The magnetization curve of the spin-½ Heisenberg J₁–J₃ chain

Each site n ∈ ℤ has a spin Sₙ of length ½ (ħ = 1), and

H = H₀ − h Sᶻ_total, with H₀ = Σₙ [Sₙ·Sₙ₊₁ + 0.75 Sₙ·Sₙ₊₃].

Bound M, the ground state's Sᶻ per site, for h ≥ 0.

Bounds on energies, M and h are rounded outwards (lower ones down, upper ones up). Widths come from the printed bounds.

Let e(h) be the ground-state energy per site. At h = 2.4, the translates of

K = 0.16 S₁·S₂ + 0.22 S₂·S₃ + 0.24 S₃·S₄ + 0.22 S₄·S₅ + 0.16 S₅·S₆ + 0.24 S₁·S₄ + 0.27 S₂·S₅ + 0.24 S₃·S₆ − 0.28 Sᶻ₁ − 0.44 Sᶻ₂ − 0.48 Sᶻ₃ − 0.48 Sᶻ₄ − 0.44 Sᶻ₅ − 0.28 Sᶻ₆

add up to H. The lowest sectors of K begin at −0.776 for total Sᶻ = 0 (20 states), −0.948 for 1 (15), −0.952 for 2 (6) and −0.7625 for 3 (1). So e(2.4) ≥ −0.952.

Below, L ≤ e comes in the same way from clusters of up to eleven spins, with optimized weights. These are separate certificates, which are not printed, and L(2.4) = −0.92 improves on the bound from K. A matrix-product state with ⟨H₀⟩ ≤ ε and magnetization m (both rounded safely) gives e ≤ U = ε − hm, rounded up. Reversing all spins shows that M ≥ 0 for h > 0. A ground state at h is a trial state at h′, so (h′ − h)M ≤ U(h) − L(h′), and the best h′ on each side gives the last column. A cluster certificate proves M = 0.5 for h > 3.501.

h | ε | m | U | L | proved M
0 | −0.6128 | 0 | −0.6128 | −0.635 | within ±0.057
0.3 | −0.6102 | 0.0162 | −0.615 | −0.638 | 0 to 0.082
0.6 | −0.5984 | 0.0418 | −0.6234 | −0.648 | 0 to 0.12
0.9 | −0.5726 | 0.0759 | −0.6409 | −0.664 | 0.006 to 0.16
1.2 | −0.5319 | 0.1147 | −0.6695 | −0.691 | 0.03 to 0.19
1.5 | −0.4768 | 0.1554 | −0.7099 | −0.731 | 0.07 to 0.23
1.8 | −0.4079 | 0.1972 | −0.7628 | −0.78 | 0.11 to 0.27
2.1 | −0.325 | 0.2397 | −0.8283 | −0.846 | 0.16 to 0.31
2.4 | −0.2276 | 0.283 | −0.9068 | −0.92 | 0.21 to 0.35
2.7 | −0.1152 | 0.327 | −0.9981 | −1.012 | 0.26 to 0.38
3 | 0.0141 | 0.3724 | −1.1031 | −1.1109 | 0.30 to 0.43
3.3 | 0.1778 | 0.4242 | −1.222 | −1.2307 | 0.370 to 0.469
3.6 | 0.4375 | 0.5 | −1.3625 | −1.3625 | 0.5

The trial magnetization rises at every step of this grid until it saturates.

At h = 1.8, the rows 1.2 and 2.4 give (−0.691 + 0.7628)/0.6 ≤ M ≤ (−0.7628 + 0.92)/0.6. That interval depends on the cluster as follows. The row S₁…S₆ beats the −0.952 of K on the same cluster, because K has simple weights in place of the optimal ones.

cluster | L(1.2) | L(2.4) | M(1.8) | width, as a part of saturation | time
S₁…S₄ | −0.876 | −1.038 | 0 to 0.46 | 92% | 0.05 s
S₁…S₅ | −0.805 | −0.983 | 0 to 0.37 | 74% | 0.07 s
S₁…S₆ | −0.753 | −0.951 | 0.01 to 0.32 | 62% | 0.1 s
S₁…S₇ | −0.724 | −0.942 | 0.06 to 0.30 | 48% | 0.2 s
S₁…S₈ | −0.714 | −0.937 | 0.08 to 0.30 | 44% | 0.7 s
S₁…S₉ | −0.7 | −0.931 | 0.10 to 0.29 | 38% | 0.9 s
S₁…S₁₀ | −0.698 | −0.925 | 0.10 to 0.28 | 36% | 4 s
up to 11 spins | −0.691 | −0.92 | 0.11 to 0.27 | 32% | 8 s

The rounded table can't prove an exactly flat plateau, but it limits how wide one can be. A state of magnetization M has ⟨H₀⟩ ≥ L + hM for every row of the first table. To be a ground state it must lie at or below every trial energy, which is possible only between the fields listed here for chosen values of M.

M | ⟨H₀⟩ ≥ | lowest h | highest h
0 | −0.635 | 0 | (−0.5726 + 0.635)/0.0759 ≤ 0.83
1/6 | −0.48 | (−0.48 + 0.5726)/(1/6 − 0.0759) ≥ 1.02 | (−0.325 + 0.48)/(0.2397 − 1/6) ≤ 2.13
1/4 | −0.32 | (−0.32 + 0.4079)/(0.25 − 0.1972) ≥ 1.66 | (−0.1152 + 0.32)/(0.327 − 0.25) ≤ 2.66